Moment bounds for a linear bridge between formally t₂g¹ and t₂g² ions

The cluster has eight orbitals and seven electrons, with model parameters in eV:
- ions A and B: orbitals xz, yz and xy at ε = −2.2; U = 5, J = 0.8
- ligand L: orbitals x and y at ε = 0; no interaction
Each atom has Σ εᵢnᵢ + U Σ nᵢ↑nᵢ↓, plus Kanamori's (U − 5J/2)nᵢnⱼ − 2J Sᵢ·Sⱼ + J(c†ᵢ↑c†ᵢ↓cⱼ↓cⱼ↑ + h.c.) for each pair of its orbitals. The hopping −t Σσ (c†ᵢσ cⱼσ + h.c.) has t = 0.9 for A(xz)–L(x), A(yz)–L(y), B(xz)–L(x) and B(yz)–L(y).

E(S) is this finite model's lowest energy with total spin S, measured from −4 eV, the rounded minimum without hopping. Do high-degree operators on single atoms or bilinears between atoms give the better lower bound?

Bounds are rounded outwards (lower ones down, upper ones up). Gaps and percentages come from the printed numbers.

Writing n(s) for n electrons with spin s, the interacting atoms have these lowest energies at and near their fillings:
- A and B: 0(0) at 0; 1(1/2) at −2.2; 2(0) at −0.2; 2(1) at −1.8; 3(1/2) at 3.6; 3(3/2) at 1.2

Without hopping, a lowest state has 1(1/2) on A, 4(0) on L and 2(1) on B, at −2.2 − 1.8. With it, numerical eigenvectors give E(1/2) ≤ −2.4646, E(3/2) ≤ −2.5937, E(5/2) ≤ −0.5069 and E(7/2) ≤ 2.9328. For certified lower bounds we minimize ⟨H⟩ over symmetric moments that make ⟨X†Y⟩ positive semidefinite for X and Y in one list for the whole cluster, in a state annihilated by Σnᵢ − 7, by the total Sᶻ − S and S⁺, and by operators that lead to an impossible sector. The list always has 1, c, c† and the bilinears within each atom.

One route adds the bilinears between atoms, which gives the D, Q and G conditions. The other makes each interacting atom's density matrix positive, and adds the spin-½ parts of its cubic operators c†cc and quintic ones c†c†ccc, with adjoints, in which just one orbital, a hopping one, appears an odd number of times. For example, with A's orbitals numbered in order, the commutator of c₁↑ with that atom's energy is −2.2c₁↑ + 5n₁↓c₁↑ + 2.6n₂↑c₁↑ + 3.4n₂↓c₁↑ − 0.8S⁻₂c₁↓ + 0.8c†₁↓c₂↓c₂↑ + 2.6n₃↑c₁↑ + 3.4n₃↓c₁↑ − 0.8S⁻₃c₁↓ + 0.8c†₁↓c₃↓c₃↑. Spin dressing adds Sᶻc↑ + S⁻c↓, with an ion's spin and another atom's hopping electron.

constraints | moments for each S | seconds | E(1/2) ≥ | E(3/2) ≥ | E(5/2) ≥ | gap/|E(3/2)|
atomic density matrices | 132, 132, 132 | 0.4 | −4.010 | −4.010 | −0.952 | 55%
those + cubic | 216, 216, 216 | 0.7 | −3.194 | −2.950 | −0.691 | 14%
those + cubic + quintic | 938, 938, 938 | 14 | −2.999 | −2.827 | −0.655 | 9.0%
DQG | 208, 208, 208 | 1.0 | −2.695 | −2.6934 | −0.5236 | 3.8%
DQG + atomic density matrices | 246, 246, 246 | 1.2 | −2.691 | −2.6934 | −0.5235 | 3.8%
both routes | 1024, 1024, 1024 | 16 | −2.626 | −2.6633 | −0.5224 | 2.7%
both + spin dressing | 1209, 1209, 1209 | 27 | −2.624 | −2.6582 | −0.5224 | 2.5%

For the quartet, which hopping takes down to −2.59 eV, the atomic route leaves 2.3 times the gap that DQG does. The trial states put the doublet 129.1 meV above the quartet, but the best bracket on E(1/2) is 159.4 meV wide, so the table doesn't prove that order. These are some uncertified optimal moments for S = 3/2, each rounded on its own, where a hop is Σσ (c†c + h.c.).

mean of | first row | with cubic | DQG | last row | trial state, symmetrized
electrons in A(xz) | 0.694 | 0.451 | 0.446 | 0.451 | 0.428
electrons in A(xy) | 0.612 | 1.000 | 0.956 | 0.954 | 1.000
electrons in L(x) | 1.500 | 1.599 | 1.652 | 1.643 | 1.645
spin squared on A | 2.000 | 1.778 | 1.732 | 1.745 | 1.742
hop A(xz)–L(x) | 1.225 | 1.044 | 0.955 | 0.971 | 0.976
spin product of A and B | 0.250 | 0.493 | 0.642 | 0.644 | 0.661

Scaling every hopping changes the comparison as follows, leaving out rows with a trial energy above −0.005 eV.

S | factor | E(S) ≤ | with cubic | gap | DQG | gap
1/2 | 0.25 | −0.3344 | −0.512 | 53% | −0.802 | 140%
1/2 | 0.5 | −0.9342 | −1.336 | 43% | −1.243 | 33%
1/2 | 2 | −6.2739 | −7.402 | 18% | −6.515 | 3.8%
1/2 | 4 | −15.1940 | −16.728 | 10% | −15.416 | 1.5%
3/2 | 0.25 | −0.3623 | −0.465 | 28% | −0.795 | 119%
3/2 | 0.5 | −0.9966 | −1.202 | 21% | −1.225 | 23%
3/2 | 2 | −6.5035 | −7.007 | 7.7% | −6.5833 | 1.2%
3/2 | 4 | −15.5121 | −16.099 | 3.8% | −15.5776 | 0.42%
5/2 | 2 | −3.0104 | −3.430 | 14% | −3.0290 | 0.62%
5/2 | 4 | −9.5828 | −10.050 | 4.9% | −9.5946 | 0.12%